A wire with seven sharp bends

A hard-walled strip of width 1 has mitred corners. Its centre line comes from infinity, turns 90° left at A, runs 3, turns 60° right at B, runs 2, turns 120° left at C, runs 2.5, turns 120° right at D, runs 3.5, turns 45° left at E, runs 0.5, turns 30° left at F, runs 0.5, turns 30° right at G, and goes on for ever. Bound the eigenvalues λₙ of −∇² below the continuum's edge π².

Bounds are rounded outwards (lower ones down, upper ones up). Gaps and binding energies come from the printed numbers.

A 60° sector of radius 2 fits into the outer corner at C, out to the inner corner. The first zero of J₃ is below 6.381, so λ₁ ≤ (6.381/2)² ≤ 10.18, too high to show binding.

Let the two leads start 1/4 beyond the first and last inner corners. Cut each lead off. A hard wall at the cut raises the levels. A Robin wall with the coefficient κ = √(t − ε), where t is that lead's threshold, can only lower any level that lies below the energy ε. With ε at the edge, finite elements (Lehmann–Goerisch from below, Ritz from above) bracket the count:

lead kept, in widths | Robin levels ≥ | hard levels ≤ | count | time
0 | 7.621, 8.304, 8.726, 9.634, 10.25 | 7.624, 8.308, 9.898 | 2 to 4 | 0.7 s
1/2 | 7.621, 8.305, 8.981, 9.681, 10.24 | 7.624, 8.308, 9.465, 10.04 | 3 to 4 | 0.7 s
3/2 | 7.621, 8.305, 9.126, 9.725, 10.21 | 7.624, 8.308, 9.212, 9.869, 10.29 | 4 | 0.6 s

Putting ε at each level gives the lower bounds below, and trial tails that decay at the rate κ give the upper ones. Binding is the edge minus the upper bound.

n | κ | lower | upper | binding/edge | gap/binding
1 | 1.498 | 7.6219 | 7.6235 | 22.8% | 0.071%
2 | 1.249 | 8.30626 | 8.30721 | 15.8% | 0.061%
3 | 0.838 | 9.16648 | 9.16684 | 7.12% | 0.051%
4 | 0.3144 | 9.77062 | 9.77067 | 1.00% | 0.051%

So exactly four levels lie below the edge. By the same method, a lone bend has its lowest level in [9.8597, 9.8599] at 30°, [9.8208, 9.8210] at 45°, [9.7195, 9.7199] at 60°, [9.1690, 9.1702] at 90° and [7.9131, 7.9186] at 120°. So by the upper bounds λ₁ binds 1.15 times as strongly as the sharpest bend alone. The table gives the trial probabilities (uncertified).

n | AB | BC | CD | DE | EF | FG | both ends
1 | 0.4% | 23.4% | 54.0% | 22.2% | <0.1% | <0.1% | <0.1%
2 | 1.1% | 29.7% | 38.3% | 30.9% | <0.1% | <0.1% | <0.1%
3 | 49.9% | 0.5% | 0.2% | <0.1% | <0.1% | <0.1% | 49.4%
4 | 0.1% | 0.1% | 0.4% | 25.8% | 14.5% | 14.5% | 44.6%